Partition function of an Ising spin glass on a sawtooth ring of 6 triangles

Spins σ = ±1 on sites a to l have H = −ΣJσσ′ over 18 bonds.
J = 1: ab, ac, ak, al, ce, de, ef, eg, fg, gh, hi, ij, ik, jk, kl
J = −1: bc, cd, gi
Bound ln Z at kT = 1.

Bounds are rounded outwards (lower ones down, upper ones up), and the gaps between them come from the printed numbers.

As a trial state, keep only the tree ak, bc, cd, ce, eg, fg, gh, hi, ik, jk, kl. Correlations multiply along it, with t = tanh(1) = 0.7616, so the other bonds' J⟨σσ⟩ are: ab via kihgec, −t⁷; ac via kihge, t⁶; al via k, t²; de via c, −t²; ef via g, t²; gi via h, −t²; ij via k, t². Gibbs–Bogoliubov adds (t² + t⁶ − t⁷)/T to 12 ln 2 + 11 ln cosh(1), so ln Z ≥ 13.715. Retuning the tree's correlations gives 14.715, with cd moving most, to −0.38.

If a random tree contains each bond with probability ρ, then H is the mean of tree models with couplings J/ρ, and convexity bounds ln Z from above. With the two trees
ak, al, bc, ce, de, eg, fg, gi, hi, ij, ik
ab, ac, ak, cd, de, ef, fg, gh, ij, jk, kl
equally likely, ln Z ≤ 12 ln 2 + 7 ln cosh(2) + 4 ln cosh(1) ≤ 19.328. Over all 2,916 spanning trees, ρ is the effective resistance: 5/9 on ac, ak, ce, eg, gi, ik; 23/36 on ab, al, bc, cd, de, ef, fg, gh, hi, ij, jk, kl. That gives 19.111.

Any n sites can hold Σρ ≤ n − 1, and within that limit the best ρ evens out |J|/ρ. The densest part is the whole graph, with Σ|J| = 18 for eleven tree bonds. So ln Z ≤ 12 ln 2 + 11 ln cosh(18/11) ≤ 19.103, whatever the signs.

Splitting Z by the relative signs of some spins merges them into one, which feels the sum of their fields. Each line bounds one branch's ln Z with its own best ρ, after any constant ΣJσσ′/T among the merged spins.
a = b: field k + l; 1 + 11 ln 2 + 10 ln cosh(3/2) ≤ 17.1791
a = −b: field 2c + k + l; −1 + 11 ln 2 + ln cosh(2) + 9 ln cosh(5/3) ≤ 17.0268
a = b = l: field 2k; 2 + 10 ln 2 + ln cosh(2) + 8 ln cosh(3/2) ≤ 17.100
a = b = −l: field 0; 10 ln 2 + 8 ln cosh(3/2) ≤ 13.775
a = −b = l: field 2c + 2k; 10 ln 2 + 2 ln cosh(2) + 7 ln cosh(12/7) ≤ 16.953
a = −b = −l: field 2c; −2 + 10 ln 2 + ln cosh(2) + 8 ln cosh(3/2) ≤ 13.100
a = b = l = k: field i + j; 4 + 9 ln 2 + 8 ln cosh(3/2) ≤ 17.082
a = b = l = −k: field −i − j; 9 ln 2 + 8 ln cosh(3/2) ≤ 13.082
a = b = −l = k: field i + j; 9 ln 2 + 8 ln cosh(3/2) ≤ 13.082
a = b = −l = −k: field −i − j; 9 ln 2 + 8 ln cosh(3/2) ≤ 13.082
a = −b = l = k: field 2c + i + j; 2 + 9 ln 2 + ln cosh(2) + 7 ln cosh(12/7) ≤ 16.935
a = −b = l = −k: field 2c − i − j; −2 + 9 ln 2 + ln cosh(2) + 7 ln cosh(12/7) ≤ 12.935
a = −b = −l = k: field 2c + i + j; −2 + 9 ln 2 + ln cosh(2) + 7 ln cosh(12/7) ≤ 12.935
a = −b = −l = −k: field 2c − i − j; −2 + 9 ln 2 + ln cosh(2) + 7 ln cosh(12/7) ≤ 12.935
The table sums Z over these branches and those of further splits, giving each its own retuned tree for the lower bound. The spins are picked greedily for the upper bound, in an untimed search. Gaps are relative to ln Z − 12 ln 2, which by enumeration is 7.128.
spins merged | ln Z ≥ | ln Z ≤ | gap | time
ab | 14.973 | 17.799 | 40% | 0.1 s
abl | 14.988 | 17.752 | 39% | 0.2 s
ablk | 14.994 | 17.758 | 39% | 0.3 s
ablkj | 15.009 | 17.712 | 38% | 0.6 s
ablkji | 15.015 | 17.718 | 38% | 1 s
ablkjih | 15.218 | 16.592 | 19% | 2 s
ablkjihe | 15.277 | 16.480 | 17% | 3 s

Of six rings of 3 bonds, abc, cde and ghi are frustrated. Enumeration gives the levels −12 (×26), −8 (×276), −4 (×966), 0 (×1560), … and ln Z = 15.446. Bethe's choice ρ = 1 gives 16.126. At other temperatures, without branching, ln Z is bounded as follows.
T | tree ≥ | exact | reweighted ≤
4 | 8.69 | 8.87 | 9.22
2 | 9.98 | 10.45 | 11.65
1/2 | 26.18 | 27.26 | 36.71
1/4 | 50.08 | 51.26 | 72.70